Ground-state conditions that use the Hamiltonian: the π electrons of maleic anhydride with its C4–H9 bond stretched to 1.40 Å

Maleic anhydride (C₄H₂O₃, SMILES O=C1C=CC(=O)O1, with its heavy atoms numbered from the left), with its C4–H9 bond stretched from 1.07 to 1.40 Å. Bond lengths in Å: O1–C2, C5–O6 1.19; C3–C4 1.33. We keep 8 electrons in 7 localized RHF/6-31G orbitals, and freeze the other 42. Filled in the mean field: 1 = p(O7), 2 = π(O1–C2), 3 = π(C5–O6), 4 = π(C3–C4). Empty: 5 = π*(C3–C4), 6 = π*(C5–O6), 7 = π*(O1–C2).

H = Σ h_pq E_pq + ½ Σ (pq|rs)(E_pq E_rs − δ_qr E_ps), where E_pq = a_p†a_q + b_p†b_q, and a and b annihilate up and down electrons. Our bounds are for this finite model, defined by these rounded integrals, with h_pq = h_qp, (pq|rs) = (qp|rs) = (rs|pq) and all others zero. Repulsion integrals under 12 were replaced by their mean field. All energies are in millihartree.
h11 = −2834, h22 = −2391, h33 = −2388, h44 = −2230, h55 = −1887, h66 = −2132, h77 = −2134, h12 = −63, h13 = −63, h14 = −55, h16 = 74, h17 = −74, h23 = 16, h24 = −66, h25 = 12, h26 = 20, h27 = 135, h34 = −65, h35 = −11, h36 = −136, h37 = −20, h46 = −75, h47 = 76, h56 = 71, h57 = 45, h67 = −20
(11|11) = 708, (11|22) = 261, (11|33) = 262, (11|44) = 228, (11|55) = 219, (11|66) = 333, (11|77) = 333, (22|22) = 582, (22|33) = 145, (22|44) = 210, (22|55) = 210, (22|66) = 168, (22|77) = 516, (33|33) = 581, (33|44) = 210, (33|55) = 211, (33|66) = 516, (33|77) = 168, (44|44) = 435, (44|55) = 456, (44|66) = 250, (44|77) = 252, (55|55) = 501, (55|66) = 249, (55|77) = 248, (66|66) = 544, (66|77) = 201, (77|77) = 544
(16|16) = 36, (17|17) = 37, (27|27) = 155, (36|36) = 155, (45|45) = 134, (46|46) = 15, (47|47) = 16
(11|16) = −98, (11|17) = 98, (11|27) = −52, (11|36) = 53, (11|46) = 20, (11|47) = −20, (11|67) = −29, (22|16) = −22, (22|17) = −47, (22|24) = 14, (22|25) = −38, (22|26) = 23, (22|27) = 96, (22|36) = 22, (22|37) = 22, (22|45) = 31, (22|47) = −42, (22|67) = 12, (33|16) = 47, (33|17) = 22, (33|26) = −22, (33|27) = −22, (33|34) = 13, (33|35) = 38, (33|36) = −95, (33|37) = −23, (33|45) = −31, (33|46) = 42, (33|67) = 12, (44|25) = 20, (44|27) = −41, (44|35) = −21, (44|36) = 41, (44|46) = −31, (44|47) = 32, (44|57) = 12, (55|14) = −13, (55|25) = 24, (55|27) = −38, (55|35) = −24, (55|36) = 38, (55|46) = −37, (55|47) = 38, (55|56) = 13, (55|57) = 14, (66|16) = 40, (66|17) = 31, (66|26) = −21, (66|27) = −29, (66|34) = 23, (66|35) = 28, (66|37) = −15, (66|45) = −38, (66|46) = 47, (77|16) = −31, (77|17) = −40, (77|24) = 24, (77|25) = −28, (77|26) = 15, (77|36) = 29, (77|37) = 21, (77|45) = 38, (77|47) = −47
(12|27) = −26, (13|36) = 26, (16|17) = −20, (24|27) = −16, (24|45) = 15, (25|27) = −14, (26|27) = 12, (27|57) = −16, (34|36) = 16, (34|45) = −15, (35|36) = −14, (36|37) = 12, (36|56) = 16, (45|56) = −26, (45|57) = 26

We want to raise a lower bound on the energy E of the lowest singlet by using that it is an eigenstate, and not just any state. The variational 2-RDM (two-electron reduced density matrix) lower bound, or bootstrap, is a semidefinite program. Its unknowns are the one- and two-body moments (expectation values), and it minimizes ⟨H⟩ under conditions that the true state meets. The moments that it finds, the minimizer, need not be those of any state. They can be taken real, and averaged over spin rotations. They obey the sum rules ⟨N⟩ = 8, ⟨E_pq N⟩ = 8⟨E_pq⟩ and ⟨S²⟩ = 0, with ⟨b_p†a_q S₊⟩ = 0 since S₊ = Σ a_p†b_p annihilates a singlet. The usual conditions are ⟨O†O⟩ ≥ 0 for every O that removes two electrons (the P condition), adds two (Q) or moves one (G), and each splits into a singlet and a triplet block by the spin of O. We first tried the removal, attachment and spin-flip conditions below on top of P, Q and G, with thresholds just under the exact ones, but together they closed under 1% of the gap. So, to give them more to do, we start with P and Q alone. At each step we try further conditions, going on to larger ones, up to a limit, if none gains much. We shortlist them by their results, and from that list keep the cheapest that gains at least two thirds as much as the best.

For orbital 1, say, α1 = a1†a1, β1 = b1†b1, α1′ = 1 − α1, n1 = E11, m1 = 2 − n1, S1 is its spin, and z1, s1 and d1 project on zero, single and double occupation. A configuration lists the number of electrons in each orbital. The upper bound comes from a trial state, here the lowest singlet eigenvector, at −12203.304. Its main configurations, with their weights rounded down, are 2222000 88.9%, 2220200 3.5%, 2202020 2.8%, 2022002 2.8%, 2122001 0.17%, 2212010 0.14%. Numbers are computed in floating point unless they are called proved. Proved bounds are rounded outwards. Unproved energies and gains can be off by 1 in their last digit, as we round them so that they add up. Working uses the printed numbers, an expectation value given without working uses the unrounded moments, and a 0 may be a small number rounded.

If O takes the state into sectors whose energies are all at least E + Δ, then ⟨O†[H, O]⟩ ≥ Δ⟨O†O⟩. With O a combination of single annihilators (removal) or creators (attachment), this is a matrix condition on the two-body moments, as in the extended Koopmans theorem. For spin flips, O is a combination of the a_p†b_q, and we add the same inequality for O†, which cancels the three-body terms.

We need proved thresholds Δ. The trial state proves E ≤ −12203.304, and P, Q and G prove these bounds on the neighbouring sectors, all rounded outwards.
Removing an electron gives a doublet, at least −11800.692. So removal energies are at least −11800.692 − (−12203.304) ≥ 402.
Adding an electron gives a doublet, at least −12143.422. So attachment energies are at least −12143.422 − (−12203.304) ≥ 59.
Flipping a spin gives a triplet, at least −12103.460. So spin-flip energies are at least −12103.460 − (−12203.304) ≥ 99.

Step 1. P and Q give −12426.468, which leaves a gap of 223.164. We show a few of the moments, rounded, in units of 10⁻³. We mostly pick ones that differ a lot from the trial state's, or that a test below depends on.
moment | meaning | trial state | minimizer
m3 | holes in π(C5–O6) | 69 | 933
n6 | electrons in π*(C5–O6) | 71 | 978
n7 | electrons in π*(O1–C2) | 70 | 978
m1n6 | holes in p(O7) times electrons in π*(C5–O6) | 5 | 173
m3n6 | holes in π(C5–O6) times electrons in π*(C5–O6) | 130 | 1751
E54 | an electron from π(C3–C4) to π*(C3–C4) | 1 | 0
E64 | an electron from π(C3–C4) to π*(C5–O6) | −28 | 0
Against the trial state, the minimizer changes the terms of H that move no electrons by +394.02. Among the others, it saves most on moving an electron from π(C3–C4) to π*(C3–C4) (−288.07).
With K = n5 + n6 + n7 electrons excited, ⟨K(K − 1)⟩/⟨K⟩ would be 1 for double excitations alone. It is 1.11 in the trial state and 2.06 in the minimizer, whose excitations come in larger bunches.

The largest Δ at which each condition holds in the trial state is 459 for removal, 96 for attachment and 168 for spin flips, and in the minimizer 478, 134 and 22. That leaves out the eigenvectors of the right-hand side's matrix with eigenvalues under 0.0001.

At each step we search separately for broken removal, attachment and spin-flip inequalities, and reserve up to two numbered tests for them in this step, and up to one in each later step, even if other kinds of test promise more. To find the other numbered tests, we scan thousands of simple inequalities at the minimizer, and pick a few that it breaks, favouring short ones with a large estimated gain.

(1) This tests the energy of flipping a spin in π(C5–O6) and π*(C5–O6), with O = a3†b3 + a6†b6. We write out the commutator's largest terms, with the moments as plain numbers, and add the others last.
⟨[O†, [H, O]]⟩ = ⟨37 E64n5 + 42 E64m3 + 63 E31 − 28 E53n6 − 23 E43n6 − 47 E64n6 − 22 E62m3 + …⟩ = 37(0.2912) + 42(0.2434) + 63(0.1541) − 28(−0.3081) − 23(−0.3481) − 47(−0.1495) − 22(−0.3087) + 56.83 ≈ 117.99
⟨O†O + OO†⟩ = ⟨m3 + n6 − 2 z3 − 2 d6 + (8/3) S3·S6⟩ = 1.7664
With Δ = 99, ⟨[O†, [H, O]]⟩ − Δ⟨O†O + OO†⟩ = 117.99 − 99(1.7664) ≈ −56.88, which is impossible. The trial state gives 5.18.

(2) An odd number of electrons in p(O7) and π*(C5–O6) leaves a net spin. With Y = m1 + 2 m3 − n6 − 1 and T = S1 − S6, Y + 2Tz is odd, so its square is at least 1, and averaging over rotations gives 3Y² + 4T² ≥ 3.
⟨Y²⟩ = ⟨1 − m1 + 3 n6 + 2 z1 + 8 z3 + 2 d6 + 4 m1m3 − 2 m1n6 − 4 m3n6⟩ = 1000 − 129 + 3(978) + 2(10) + 8(19) + 2(57) + 4(25) − 2(173) − 4(1751) = −3159
⟨T²⟩ = ⟨¾ s1 + ¾ s6 − 2 S1·S6⟩ = ¾(109) + ¾(864) − 2(−17) ≈ 764
⟨3Y² + 4T² − 3⟩ = 3(−3159) + 4(764) − 3000 = −9421, which is impossible. The trial state gives 61.

Erdahl's T2 condition is ⟨O†O + OO†⟩ ≥ 0 for any sum O of products of a creator followed by two annihilators. The three-body terms cancel. Braces limit O to some orbitals. Three sets in braces give the orbitals for each of O's three factors.
A condition's cost is its number of Lagrange multipliers: one for an equation or inequality, and r(r + 1)/2 for each spin block with r rows, which makes 3724 for P, Q and G. Its least eigenvalue is that of its matrix at the current minimizer, in the moments' units, with a row for each distinct product of operators. Its gain is the rise in the bound when we add it and solve again.
To search for good orbitals for a type of condition, we estimate the gains of many choices, solve with up to three of the most promising, and list the best. Other candidates may just take the orbitals of a numbered test. In all we solve with 13 conditions, and list 9.
condition | cost | least eigenvalue | gain
(1) alone | 1 | – | 11.491
(2) alone | 1 | – | 52.473
removal energies ≥ 402 | 28 | – | 0.000
attachment energies ≥ 59 | 28 | – | 0.000
T2 on {4,6} | 39 | −238 | 4.293
T2 on {2,7}†{3,6}{3,4,6} | 157 | −1178 | 116.625
triplet G | 1225 | −677 | 116.038
spin-flip energies ≥ 99 | 1225 | – | 110.411
singlet G | 1225 | −1865 | 214.480
We keep singlet G, and the gap falls to 8.684.

Step 2. The unit is now 10⁻⁴.
moment | meaning | trial state | minimizer
z4 | π(C3–C4) empty | 397 | 481
m2n5 | holes in π(O1–C2) times electrons in π*(C3–C4) | 87 | 618
m4n7 | holes in π(C3–C4) times electrons in π*(O1–C2) | 76 | 671
n6n7 | electrons in π*(C5–O6) times electrons in π*(O1–C2) | 63 | 516
E54² | a pair from π(C3–C4) to π*(C3–C4) | −3785 | −4032
⟨K(K − 1)⟩/⟨K⟩ is 2.21, against 1.11 in the trial state.

(3) This tests the amplitude for moving an electron from π*(C3–C4) to π*(O1–C2) with the T2 operators u = E67a2, v = E52a7 and w = E65a2, writing (u,v) for ⟨u†v + vu†⟩.
(u,u) = ⟨n7 + ½ m2n6 − ½ m2n7 − ½ n6n7 − 2 S6·S7⟩ = 786 + ½(401) − ½(1392) − ½(516) − 2(59) = −85.5, which is already impossible
(v,v) = ⟨n7 + ½ m2n5 − ½ m2n7 − ½ n5n7 − 2 S2·S5⟩ = 786 + ½(618) − ½(1392) − ½(594) − 2(0) = 102
(w,w) = ⟨n5 − ½ m2n5 + ½ m2n6 − ½ n5n6 − 2 S5·S6⟩ = 981 − ½(618) + ½(401) − ½(493) − 2(−36) = 698
(u,v) = ⟨−½ E62E25 − ½ E75E67⟩ = −½(−146) − ½(−128) = 137
(u,w) = ⟨E75 − ½ E75m2 + E65E76⟩ = −262 − ½(−174) + (−139) = −314
(v,w) = ⟨−½ E65E75⟩ = −½(62) = −31
For O = 3u − v + w, (O,O) = 9(−85.5) + 102 + 698 − 6(137) + 6(−314) − 2(−31) = −2613.5, which is impossible. The trial state gives 941. Mixing in 2613.5/3554.5 ≈ 74% of the trial state would repair it, so alone it can close at most that much of the gap.

(4) The spin of π*(C3–C4) can couple to π(C3–C4) only while that holds one electron, and S4·S5 is −¾ in a singlet and ¼ in a triplet. So S4·S5 ≥ −¾ s4.
⟨¾ s4 + S4·S5⟩ = ¾(−65) + (−19) ≈ −68, which is impossible. The trial state gives 17.8.

We can ask that a few orbitals have a positive reduced density matrix, with only the electron numbers and spins that the other orbitals can complete. Its higher moments are new unknowns, shared with any other condition on those orbitals. The stability condition is ⟨[O†, [H, O]]⟩ ≥ 0 for every combination O of the E_pq, which keeps N and S and so can't lower the energy. A density matrix has a row for each allowed state. Higher moments are chosen to make the least eigenvalue as large as possible, even where kept conditions share them.
We solve with 14 conditions, and list 11.
condition | cost | least eigenvalue | gain
(3) alone | 1 | – | 0.348
density matrix of {4,5} | 15 | −11 | 0.264
removal energies ≥ 402 | 28 | – | 0.000
attachment energies ≥ 59 | 28 | – | 0.000
T2 on {5,6} | 39 | −80 | 0.440
(4) for every choice of orbitals | 42 | – | 0.330
T2 on {5,6}†{2}{5,7} | 46 | −153 | 0.828
T2 on {3,4,5,6,7}†{2}{7} | 70 | −135 | 1.039
stability condition | 1225 | – | 0.000
spin-flip energies ≥ 99 | 1225 | – | 0.000
triplet G | 1225 | −181 | 4.752
The last addition has cut the gain of spin-flip energies ≥ 99 from 110.411 to 0.000. We keep triplet G, and the gap falls to 3.932.

Step 3.
moment | meaning | trial state | minimizer
m2n5 | holes in π(O1–C2) times electrons in π*(C3–C4) | 87 | 339
m4n5 | holes in π(C3–C4) times electrons in π*(C3–C4) | 1568 | 1682
n5n7 | electrons in π*(C3–C4) times electrons in π*(O1–C2) | 74 | 332
E54² | a pair from π(C3–C4) to π*(C3–C4) | −3785 | −3879
E65E76 | electrons from π*(C3–C4) to π*(C5–O6) and from π*(C5–O6) to π*(O1–C2) | −9 | −101
⟨K(K − 1)⟩/⟨K⟩ is 1.54, against 1.11 in the trial state.

T1 is like T2, but for products of three annihilators.
(5) This tests the amplitude for moving an electron from π*(C3–C4) to π*(O1–C2) with the T1 operators u = b2a4a5, v = b2a4a7, w = a4a5b5 and x = a4a7b7.
(u,u) = ⟨β2α4α5 + β2′α4′α5′⟩ = ⟨½ n5 + ¼ m2m4 − ¼ m2n5 − ¼ m4n5 − ⅓ S2·S4 − ⅓ S2·S5 + ⅓ S4·S5⟩ = 28
(v,v) = ⟨β2α4α7 + β2′α4′α7′⟩ = ⟨½ n7 + ¼ m2m4 − ¼ m2n7 − ¼ m4n7 − ⅓ S2·S4 − ⅓ S2·S7 + ⅓ S4·S7⟩ = 32
(w,w) = ⟨α4α5β5 + α4′α5′β5′⟩ = ⟨½ m4 + d5 − ½ m4n5⟩ = 19
(x,x) = ⟨α4α7β7 + α4′α7′β7′⟩ = ⟨½ m4 + d7 − ½ m4n7⟩ = 630
(u,v) = ⟨a7†a5 − a7†a5β2′ − a7†a5α4′⟩ = ⟨½ E75 − ⅓ E75m2 − ⅙ E75m4 + ⅙ E72E25 − ⅙ E74E45⟩ = −39
(u,w) = ⟨−b5†b2α4′ + b5†b2α5⟩ = ⟨½ E52n5 − ⅓ E52m4 + ⅙ E54E42⟩ = −23
(u,x) = ⟨a7†b7†b2a5⟩ = ⟨½ E72E75⟩ = 10
(v,w) = ⟨a5†b5†b2a7⟩ = ⟨½ E52E57⟩ = 7
(v,x) = ⟨−b7†b2α4′ + b7†b2α7⟩ = ⟨½ E72n7 − ⅓ E72m4 + ⅙ E74E42⟩ = 61
(w,x) = ⟨a7†b7†b5a5⟩ = ⟨½ E75²⟩ = 65
For O = 6u + 5v + 4w − x, (O,O) = 36(28) + 25(32) + 16(19) + 630 + 60(−39) + 48(−23) − 12(10) + 40(7) − 10(61) − 8(65) = −1672, which is impossible. The trial state gives 890.

(6) This tests the amplitude for moving an electron from π*(C3–C4) to π*(O1–C2) with the T2 operators u = E67a2, v = E52a7, w = E65a2 and x = E52a5.
(u,u) = ⟨n7 + ½ m2n6 − ½ m2n7 − ½ n6n7 − 2 S6·S7⟩ = 80
(v,v) = ⟨n7 + ½ m2n5 − ½ m2n7 − ½ n5n7 − 2 S2·S5⟩ = 94
(w,w) = ⟨n5 − ½ m2n5 + ½ m2n6 − ½ n5n6 − 2 S5·S6⟩ = 745
(x,x) = ⟨n5 − d5 − 2 S2·S5⟩ = 523
(u,v) = ⟨−½ E62E25 − ½ E75E67⟩ = 66
(u,w) = ⟨E75 − ½ E75m2 + E65E76⟩ = −251
(u,x) = ⟨−½ E76n5⟩ = 39
(v,w) = ⟨−½ E65E75⟩ = −9
(v,x) = ⟨E75 − ½ n5E75 − ½ E75m2⟩ = −114
(w,x) = ⟨−½ n5E65 − ½ E62E25⟩ = 69
For O = 6u − 4v + 2w − x, (O,O) = 36(80) + 16(94) + 4(745) + 523 − 48(66) + 24(−251) − 12(39) − 16(−9) + 8(−114) − 4(69) = −2817, which is impossible. The trial state gives 4187. So alone it can close at most 2817/7004 ≈ 40% of the gap.

Doublet or quartet limits O to that spin.
We solve with 30 conditions, and list 12. From a long list like this one we also drop some at random, but never the best of all.
condition | cost | least eigenvalue | gain
(6) alone | 1 | – | 0.061
attachment energies ≥ 59 | 28 | – | 0.000
removal energies ≥ 402 | 28 | – | 0.000
T2 on {5,6}†{2}{5,7} | 46 | −35 | 0.119
T2 on {3,4,5,6,7}†{2}{7} | 70 | −7.0 | 0.005
T1 on {2,4,5,7} | 220 | −35 | 0.359
density matrices of {2,5,7}, {3,5,6} and {4,5,7} | 315 | −2.8 | 0.580
quartet T2 on {2,3,4,5,6,7}†{4,6,7}{5,6,7} | 666 | −63 | 0.780
T1 on {2,4,5,6,7} | 875 | −48 | 0.866
density matrix of {2,4,5,7} | 902 | −1.1 | 0.805
spin-flip energies ≥ 99 | 1225 | – | 0.000
T2 on {5,6,7}†{2,5}{2,4,6,7} | 1266 | −50 | 0.490
We keep the density matrices of {2,5,7}, {3,5,6} and {4,5,7}, and the gap falls to 3.352.

Step 4.
moment | meaning | trial state | minimizer
m4n5 | holes in π(C3–C4) times electrons in π*(C3–C4) | 1568 | 1677
m4n6 | holes in π(C3–C4) times electrons in π*(C5–O6) | 87 | 219
n5n6 | electrons in π*(C3–C4) times electrons in π*(C5–O6) | 79 | 212
E42 | an electron from π(O1–C2) to π(C3–C4) | 79 | 118
E54² | a pair from π(C3–C4) to π*(C3–C4) | −3785 | −3858
Against the trial state, the minimizer changes the terms of H that move no electrons by +10.01. Among the others, it saves most on moving a pair from π(C3–C4) to π*(C3–C4) (−0.98), then an electron from π*(C3–C4) to π*(C5–O6) (−0.95), then a pair from p(O7) to π*(C5–O6) (−0.89).
⟨K(K − 1)⟩/⟨K⟩ is 1.33, against 1.11 in the trial state.

(7) This tests the amplitude for moving an electron from π*(C3–C4) to π*(C5–O6) with the T1 operators u = a4a5a7, v = a2a5a7 and w = a4a6a7.
(u,u) = ⟨α4α5α7 + α4′α5′α7′⟩ = ⟨½ m4 − ¼ m4n5 − ¼ m4n7 + ¼ n5n7 + ⅓ S4·S5 + ⅓ S4·S7 + ⅓ S5·S7⟩ = 10
(v,v) = ⟨α2α5α7 + α2′α5′α7′⟩ = ⟨½ m2 − ¼ m2n5 − ¼ m2n7 + ¼ n5n7 + ⅓ S2·S5 + ⅓ S2·S7 + ⅓ S5·S7⟩ = 8
(w,w) = ⟨α4α6α7 + α4′α6′α7′⟩ = ⟨½ m4 − ¼ m4n6 − ¼ m4n7 + ¼ n6n7 + ⅓ S4·S6 + ⅓ S4·S7 + ⅓ S6·S7⟩ = 384
(u,v) = ⟨−a4†a2 + a4†a2α5 + a4†a2α7⟩ = ⟨−½ E42 + ⅙ E42n5 + ⅙ E42n7 − ⅙ E52E45 − ⅙ E72E47⟩ = −16
(u,w) = ⟨−a6†a5α4′ + a6†a5α7⟩ = ⟨−⅙ E65m4 + ⅙ E65n7 − ⅙ E64E45 − ⅙ E75E67⟩ = 77
(v,w) = ⟨a4†a6†a5a2⟩ = ⟨⅙ E42E65 − ⅙ E62E45⟩ = −21
For O = 7u + 4v − w, (O,O) = 49(10) + 16(8) + 384 + 56(−16) − 14(77) − 8(−21) = −804, which is impossible. The trial state gives 272. So alone it can close at most 804/1076 ≈ 75% of the gap.

We solve with 19 conditions, and list 12.
condition | cost | least eigenvalue | gain
(7) alone | 1 | – | 0.036
(7) with any coefficients | 6 | −12 | 0.037
removal energies ≥ 402 | 28 | – | 0.000
attachment energies ≥ 59 | 28 | – | 0.000
T2 on {5,6,7} | 423 | −29 | 0.054
T1 on {2,4,5,6,7} | 875 | −30 | 0.483
spin-flip energies ≥ 99 | 1225 | – | 0.000
T2 on {2,4,5,6}†{2,4}{2,4,5,7} | 1386 | −28 | 0.170
density matrices of {2,4,5,7} and {3,4,5,6} | 1804 | −0.54 | 0.980
T1 on {1,3,4,5,6,7} | 2695 | −37 | 1.060
T2 on {5,6,7}†{5,6,7}{2,3,4,5,6} | 3747 | −47 | 0.310
quartet T2 on {2,3,4,5,6,7} | 4095 | −46 | 1.116
We keep the density matrices of {2,4,5,7} and {3,4,5,6}, and the gap falls to 2.372.

Step 5.
moment | meaning | trial state | minimizer
m1 | holes in p(O7) | 50 | 93
m1n6 | holes in p(O7) times electrons in π*(C5–O6) | 46 | 133
m4n5 | holes in π(C3–C4) times electrons in π*(C3–C4) | 1568 | 1641
E71² | a pair from p(O7) to π*(O1–C2) | −472 | −713
E56E75 | electrons from π*(C5–O6) to π*(C3–C4) and from π*(C3–C4) to π*(O1–C2) | 9 | 55

(8) This tests the amplitude for moving an electron from π*(C5–O6) to π*(O1–C2) with the T1 operators u = a4a5a6 and v = a4a5a7.
(u,u) = ⟨α4α5α6 + α4′α5′α6′⟩ = ⟨½ m4 − ¼ m4n5 − ¼ m4n6 + ¼ n5n6 + ⅓ S4·S5 + ⅓ S4·S6 + ⅓ S5·S6⟩ = ½(862) − ¼(1641) − ¼(118) + ¼(101) + ⅓(1) + ⅓(−5) + ⅓(−28) ≈ 5.8
(v,v) = ⟨α4α5α7 + α4′α5′α7′⟩ = ⟨½ m4 − ¼ m4n5 − ¼ m4n7 + ¼ n5n7 + ⅓ S4·S5 + ⅓ S4·S7 + ⅓ S5·S7⟩ = ½(862) − ¼(1641) − ¼(116) + ¼(106) + ⅓(1) + ⅓(−4) + ⅓(−24) = 9.25
(u,v) = ⟨−a7†a6α4′ + a7†a6α5⟩ = ⟨−⅙ E76m4 + ⅙ E76n5 − ⅙ E74E46 − ⅙ E56E75⟩ = −⅙(23) + ⅙(−6) − ⅙(29) − ⅙(55) ≈ −18.8
For O = u + v, (O,O) = 5.8 + 9.25 + 2(−18.8) = −22.55, which is impossible. The trial state gives 8.8.

T2′ extends T2 by letting each of its two squares add its own single annihilators, on any of the same orbitals, to O.
We solve with 14 conditions, and list 11.
condition | cost | least eigenvalue | gain
T1 on {4}{5}{6,7} | 13 | −11 | 0.022
attachment energies ≥ 59 | 28 | – | 0.000
removal energies ≥ 402 | 28 | – | 0.000
T1 on {4,5,6,7} | 220 | −14 | 0.055
spin-flip energies ≥ 99 | 1225 | – | 0.000
T2 on {2,5,6,7} | 2380 | −25 | 0.068
quartet T2 on {2,3,4,5,6,7} | 4095 | −29 | 0.333
T2 on {2,3,6,7}†{3,6,7}{1,2,3,6,7} | 4236 | −10 | 0.075
all of T1 | 6958 | −28 | 1.425
T2 on {1,2,3,6,7} | 9150 | −24 | 0.409
T2′ on {1,2,3,6,7} | 10455 | −35 | 0.501
We keep all of T1, and the gap falls to 0.947.

How much does the threshold matter? The least spin-flip energy, from the sectors' lowest eigenvalues, is 159.5. We impose the spin-flip condition with several thresholds, valid or not.
Δ | bound at the start | with our other additions
49 | −12403.762 | −12204.251
99 | −12316.057 | −12204.251
173 | −12270.173 | −12203.857
188 | −12262.198 | −12184.567
268 | over 100 above the trial state | over 100 above the trial state
From Δ = 188 on, a result lies above the trial state's −12203.304. So a threshold that is only guessed can give a false bound.

Our five additions cost 11527. Leaving out each addition in turn would lose 0.353, 0.099, 0.000, 0.005 and 1.425. So the density matrices of {2,5,7}, {3,5,6} and {4,5,7} could now be dropped. For comparison, P, Q and G leave 3.932 alone, or 0.112 with all of T2′.

For the conditions that we kept, the Lagrange multipliers write H as a constant plus terms with nonnegative expectation values (a sum-of-squares certificate, too long to print). Rounding them and the trial state, checking in exact arithmetic and rounding the result outwards proves −12204.252 ≤ E ≤ −12203.304.
Evaluating the certificate in the trial state shows where the remaining gap is, rounded so as to add up: 0.038 in P, 0.093 in Q, 0.214 in singlet G, 0.087 in triplet G, 0.040 in the density matrices of {2,4,5,7} and {3,4,5,6} and 0.475 in all of T1. The other condition has under 0.001.